Anticommutation bounds for Ising bonds with mixed axes on a strip of 4 edge-sharing triangles

With Pauli matrices X, Y, Z on 6 sites, H is the sum of
XᵢXⱼ on i–j = 1–3, 3–4, 3–5, 4–5, 4–6
ZᵢZⱼ on i–j = 1–2, 2–3, 2–4, 5–6
Bound its lowest eigenvalue E₀.

Bounds, including those on the stars' eigenvalues, are rounded outwards (lower ones down, upper ones up). Percentages come from the printed bounds.

The 9 terms alone give E₀ ≥ −9×1 = −9. If strings P anticommute in pairs, (Σ cP)² = Σ c². Split H into such groups, and add up their minima:
  X₁X₃ + Z₁Z₂ ≥ −√2
  X₃X₄ ≥ −1
  X₃X₅ + Z₂Z₃ ≥ −√2
  X₄X₅ + Z₅Z₆ ≥ −√2
  X₄X₆ + Z₂Z₄ ≥ −√2
So E₀ ≥ −4×√2 − 1 ≥ −6.657.

Halving some terms between two groups does better:
  X₁X₃ + Z₁Z₂ ≥ −√2
  X₃X₄ + 0.5Z₂Z₃ ≥ −√1.25
  X₃X₅ + 0.5Z₂Z₃ ≥ −√1.25
  X₄X₅ + Z₅Z₆ ≥ −√2
  X₄X₆ + Z₂Z₄ ≥ −√2
So E₀ ≥ −3×√2 − 2×√1.25 ≥ −6.479.

Or split H into stars, each with half of each of one site's bonds. Their lowest eigenvalues are at least −0.708 for {1,6}, −1.5 for {2}, −1.582 for {3,4} and −1.119 for {5}, so E₀ ≥ −7.199.

From above, take a stabilizer state with X₄X₅ = X₄X₆ = Z₁Z₂ = Z₂Z₃ = −1. The other 5 terms average 0, as each anticommutes with one of these (X₁X₃ with Z₁Z₂, X₃X₄ with Z₂Z₃, X₃X₅ with Z₂Z₃, Z₂Z₄ with X₄X₅, Z₅Z₆ with X₄X₅). So E₀ ≤ −4×1 = −4.

Diagonalization certifies −5.16198 ≤ E₀ ≤ −5.16197. Relative to that upper bound, the groups are 26% off, the stars 39% and the stabilizer state 23%. A moment bound minimizes ⟨H⟩ requiring only ⟨O†O⟩ ≥ 0, for O in the span of 1 and:
  the 18 single Paulis (21 moments after symmetry): E₀ ≥ −7.501, 45% off
  the 9 terms, knowing only which anticommute (Lovász): E₀ ≥ −6.415, 24% off
  the terms, with their true products (32 moments): E₀ ≥ −5.313, 2.9% off
  + all strings on a site or bond (93 moments): E₀ ≥ −5.1684, 0.12% off
  + products of touching terms (107 moments): E₀ ≥ −5.16198, <0.001% off
  + products of any two terms (120 moments): E₀ ≥ −5.16198, <0.001% off

Uncertified means of each type of term:
term | Lovász | last relaxation | a ground state
XX | −0.781 | −0.381 | −0.381
ZZ | −0.627 | −0.814 | −0.814